Stretching zero-point energy of 2-methylthiophene

Consider the 6 bonds to hydrogen of 2-methylthiophene (SMILES Cc1cccs1), leaving out all other motion: 1 is C–H (1.100 Å, a = 1.93 Å⁻¹); 2 and 3 are C–H (1.103 Å, a = 1.95 Å⁻¹); 4 is C–H (1.089 Å, a = 1.9 Å⁻¹); 5 is C–H (1.091 Å, a = 1.91 Å⁻¹); 6 is C–H (1.092 Å, a = 1.91 Å⁻¹). With Δrᵢ a bond's extension and aᵢ its Morse parameter, let xᵢ = aᵢΔrᵢ ∈ ℝ, pᵢ = −i∂/∂xᵢ and yᵢ = 1 − exp(−xᵢ). Wilson's kinetic matrix and B3LYP/def2-SVP force constants, rounded and without couplings under 0.4%, give symmetric matrices g and f. In cm⁻¹, H = p·gp + y·fy, with

p·gp = 67.5p₁² + 68.9(p₂² + p₃²) + 65.5p₄² + 66.1(p₅² + p₆²) − 3.2(p₁p₂ + p₁p₃ + p₂p₃),
y·fy = 36100y₁² + 34500(y₂² + y₃²) + 40300y₄² + 39100y₅² + 38900y₆² + 310(y₁y₂ + y₁y₃) + 540y₂y₃.

Bound its lowest eigenvalue E. All claims are about this model, not about experiment.

Bounds, including any figure marked "at least", are rounded outwards (lower ones down, upper ones up); within lower bounds, ε and d·η/2 are rounded up, and the bonds' energies down. The percentages below come from the printed numbers.

Uncoupled, each bond would be a Morse oscillator with energy √(gᵢᵢfᵢᵢ) − gᵢᵢ/4, in all 1544.1343 + 2·1524.5435 + 1608.3250 + 1591.1161 + 1586.9992 = 9379.6616. Since |2gᵢⱼpᵢpⱼ| ≤ ε(gᵢᵢpᵢ² + gⱼⱼpⱼ²) for ε = |gᵢⱼ|/√(gᵢᵢgⱼⱼ), and likewise for f, paying for the cross terms leaves the shares (0.952, 0.952, 0.952, 1, 1, 1) of the gᵢᵢ and (0.99, 0.987, 0.987, 1, 1, 1) of the fᵢᵢ. So E ≥ 1499.38 + 2·1478.1 + 1608.32 + 1591.11 + 1586.99 = 9242, and with one quantum in bond 2 the next level is at least 12099.81.

Completing a square with any vector field F(x) gives p·gp ≥ div F − F·g⁻¹F. Take F = N(y − η) for a matrix N with diagonal d, so that div F = Σdᵢ(1 − yᵢ), and put η = f⁻¹d/2. What remains is a quadratic form, and

E ≥ tr N − d·η/2 whenever f − Nᵀg⁻¹N ⪰ 0.

For N = diag(1530.7, 1514.4, 1514.4, 1624.6, 1607.6, 1603.5) that matrix has the pivots 1350, 852, 7.48, 4.96, 2.00, 1.18, and E ≥ 9395.2 − 98.35. The choice N = √(gf) makes the matrix vanish. Its trace is half the sum of the harmonic frequencies 3037.5, 3106.9, 3142.8, 3207.0, 3215.3, 3249.4, which before their rounding is at least 9479.4291. It has d = (1560.71, 1541.43, 1541.43, 1624.70, 1607.64, 1603.52) and η = (0.0214, 0.0221, 0.0221, 0.0202, 0.0206, 0.0206), whose unrounded values give d·η/2 ≤ 100.1658.

From above, take the product of exp(−bᵢ(1 − mᵢ)xᵢ + bᵢyᵢ), with b = (23.13, 22.38, 22.38, 24.8, 24.32, 24.26) and means ⟨y⟩ = m = (0.0214, 0.0221, 0.0221, 0.0202, 0.0206, 0.0206). Its energy is 4640.124 (kinetic) + 4639.767 (variances) + 100.334 (m·fm). Ritz's method multiplies it by polynomials in y. Each distance below is to the best opposite bound, 9379.270680 or 9379.270682, relative to the anharmonic correction 100.1658.

method | bound | distance | time
N diagonal | ≥ 9296.85 | 82% | 30 ms
N on bonds that meet (12 entries) | ≥ 9379.2633 | 0.0074% | 30 ms
N full (36 entries) | ≥ 9379.2633 | 0.0074% | 6 ms
degree 0 (1 function) | ≤ 9380.23 | 0.96% | 40 ms
degree 2 (28 functions) | ≤ 9379.286 | 0.015% | 40 ms
degree 4 (210 functions) | ≤ 9379.270706 | 2.6×10⁻⁵% | 60 ms
degree 6 (924 functions) | ≤ 9379.270682 | 2.0×10⁻⁶% | 80 ms

Temple's inequality, with the variance 0.001593 at degree 6 and the next level's bound 12099.81, gives E ≥ 9379.270680. That beats the full N. So 9379.270680 ≤ E ≤ 9379.270682 for 2-methylthiophene, and the uncoupled value is too high by at least 0.39.

Forcing some entries of N to zero, and maximizing its trace again, shows what the 5 kinds of pair with the largest |NᵢⱼNⱼᵢ| are worth; the loss is the fall in the lower bound. Couplings are relative to the geometric mean of the diagonal, and the correlation of the y's is the Ritz state's.

pairs | bonds | in g | in f | correlation | loss
(1,2) (1,3) | C–H, C–H | −0.023 | 0.004 | −0.014 | 41
(2,3) | C–H, C–H | −0.023 | 0.008 | −0.015 | 23
(1,4) | C–H, C–H | 0 | 0 | 0.000 | <0.3
(1,5) | C–H, C–H | 0 | 0 | 0.000 | <0.3
(1,6) | C–H, C–H | 0 | 0 | 0.000 | <0.3

For other masses, recalculate the full N, and the Ritz value at degree 6 with b and m adapted to the new g. A deuteron on bond 1 makes g₁₁ = 36.37 and 8971.5314 ≤ E ≤ 8971.5399. A deuteron on bond 2 makes g₂₂ = 37.12 and 8976.7108 ≤ E ≤ 8976.7191. A deuteron on bond 4 makes g₄₄ = 35.33 and 8955.3364 ≤ E ≤ 8955.3437. A deuteron on bond 5 makes g₅₅ = 35.61 and 8959.2239 ≤ E ≤ 8959.2313. A deuteron on bond 6 makes g₆₆ = 35.61 and 8960.3191 ≤ E ≤ 8960.3265. In this model deuterium therefore prefers bond 4 (C–H), by at least 3.8 cm⁻¹.

Gaps and ratios use the printed bounds unless stated. Intermediate decimals and uncertified values are each rounded from full precision. The final lower bound is from Temple's inequality.